He⁺ in a hard sphere with an electric field and a magnetic field

In atomic units and without spin, H = ½(p + A)² − 2/r + 0.2z, with A = 0.2(−y, x, 0), in the continuum ball r < 3, with ψ = 0 at its wall. Enclose E, the lowest level with L_z = −2. Levels are counted within that sector.

Bounds are rounded outwards (lower ones and floors down, upper ones up). Gaps come from the printed numbers.

Split off U = 0.2z + 0.02(x² + y²), which is at least −0.6 in the ball. The rest, including 0.2L_z, separates, and local energies bound its first levels:
level | orbital | at least | with U = −0.6
1 | 3d | 0.321 | −0.279
2 | 4f | 1.286 | 0.686
3 | 5g | 2.350 | 1.750

Try f = r²(3 − r)Y(2, −2), where Y(ℓ, m) are normalized spherical harmonics with Condon–Shortley signs.
  zY(2, −2) = r[(√7/7)Y(3, −2)], and ⟨r⟩ = 21/10.
  (x² + y²)Y(2, −2) = r²[(6/7)Y(2, −2) − (2√3/21)Y(4, −2)], and ⟨r²⟩ = 252/55.
With ⟨½p²⟩ = 2 and ⟨1/r⟩ = 1/2, ⟨H⟩ ≈ 2 − 1 − 0.4 + 0.078545, so E ≤ 0.679, and the variance is 2.019. Temple's bound E ≥ ⟨H⟩ − variance/(ρ − ⟨H⟩) needs a floor ρ under level 2 but above ⟨H⟩, and 0.686 is one.

To raise it, replace U by sU − 0.6(1 − s), so that every level rises with s. A floor ρ for one level then stays valid at larger s. There, each negative root of (H − ρ)v = μ(H − ρ)²v in a basis gives a floor ρ + 1/μ for one of the levels below (Lehmann). With 105 polynomials, and each s chosen beforehand from their Ritz values:
s | floor used | new floors, from level 1 | seconds, given the matrices
1 | 1.750 for level 3 | 0.361, 1.330 | 0.005
With ρ = 1.330 as the floor for level 2, the single function f gives about 0.6785 − 2.019/0.6515, so E ≥ −2.5. Four orthogonal functions, each normalized, do better:
function | row of H | row of H² | coefficient
r²(3 − r)Y(2, −2) | 0.6785, 0.9934, 0.1618, 0 | 2.47993, 9.12384, 0.46153, 0.42302 | 30
r²(3 − r)(r − 21/10)Y(2, −2) | 0.9934, 3.8019, 0.0586, 0.1406 | 9.12384, 37.08978, 0.71362, 1.69111 | −7
r³(3 − r)Y(3, −2) | 0.1618, 0.0586, 1.8081, 1.4662 | 0.46153, 0.71362, 8.43161, 23.72106 | −4
r³(3 − r)(r − 9/4)Y(3, −2) | 0, 0.1406, 1.4662, 6.0396 | 0.42302, 1.69111, 23.72106, 89.22082 | 1
That mixture has ⟨H⟩ ≈ 365.4359/966 ≈ 0.3783, ⟨H²⟩ ≈ 182.5827/966 ≈ 0.18901 and variance 0.0459, so 0.330 ≤ E ≤ 0.379.

Lehmann's lower bound is Temple's for the best mixture. Here it and Ritz's upper bound use polynomials in r, x, y and z that vanish at the wall, and Δ ≈ 0.970 is the distance to level 2.
degree | functions | Lehmann from 0.686 | Lehmann from 1.330 | Ritz | gap/Δ | seconds, given the matrices
3 | 1 | −271 | −2.5 | 0.7 | 3.3 | 0.003
4 | 3 | 0.18 | 0.327 | 0.376 | 0.051 | 0.003
5 | 6 | 0.3526 | 0.36068 | 0.36159 | 9.4e-4 | 0.003
6 | 10 | 0.36022 | 0.36095 | 0.36116 | 2.2e-4 | 0.003
7 | 15 | 0.361089 | 0.3611280 | 0.3611346 | 6.8e-6 | 0.003
9 | 28 | 0.361133852 | 0.361133878 | 0.361133891 | 1.3e-8 | 0.003

The best function has ⟨z⟩ ≈ −0.213 (f has 0) and ⟨x² + y²⟩ ≈ 3.03 (f has 3.93), and its largest weights are 0.9779 on Y(2, −2), 0.0217 on Y(3, −2), 3.7e-4 on Y(4, −2) and 4.0e-6 on Y(5, −2) (uncertified).

Scaling the applied fields:
factor | steps in s | level 2's floor before | after | lower | upper
0.1 | 0 | 1.586 | 1.586 | 0.68176 | 0.68177
0.3 | 1 | 1.386 | 1.570 | 0.60498 | 0.60499
0.7 | 1 | 0.986 | 1.427 | 0.46098 | 0.46099
1 | 1 | 0.686 | 1.330 | 0.36113 | 0.36114
1.3 | 1 | 0.386 | 1.241 | 0.26794 | 0.26795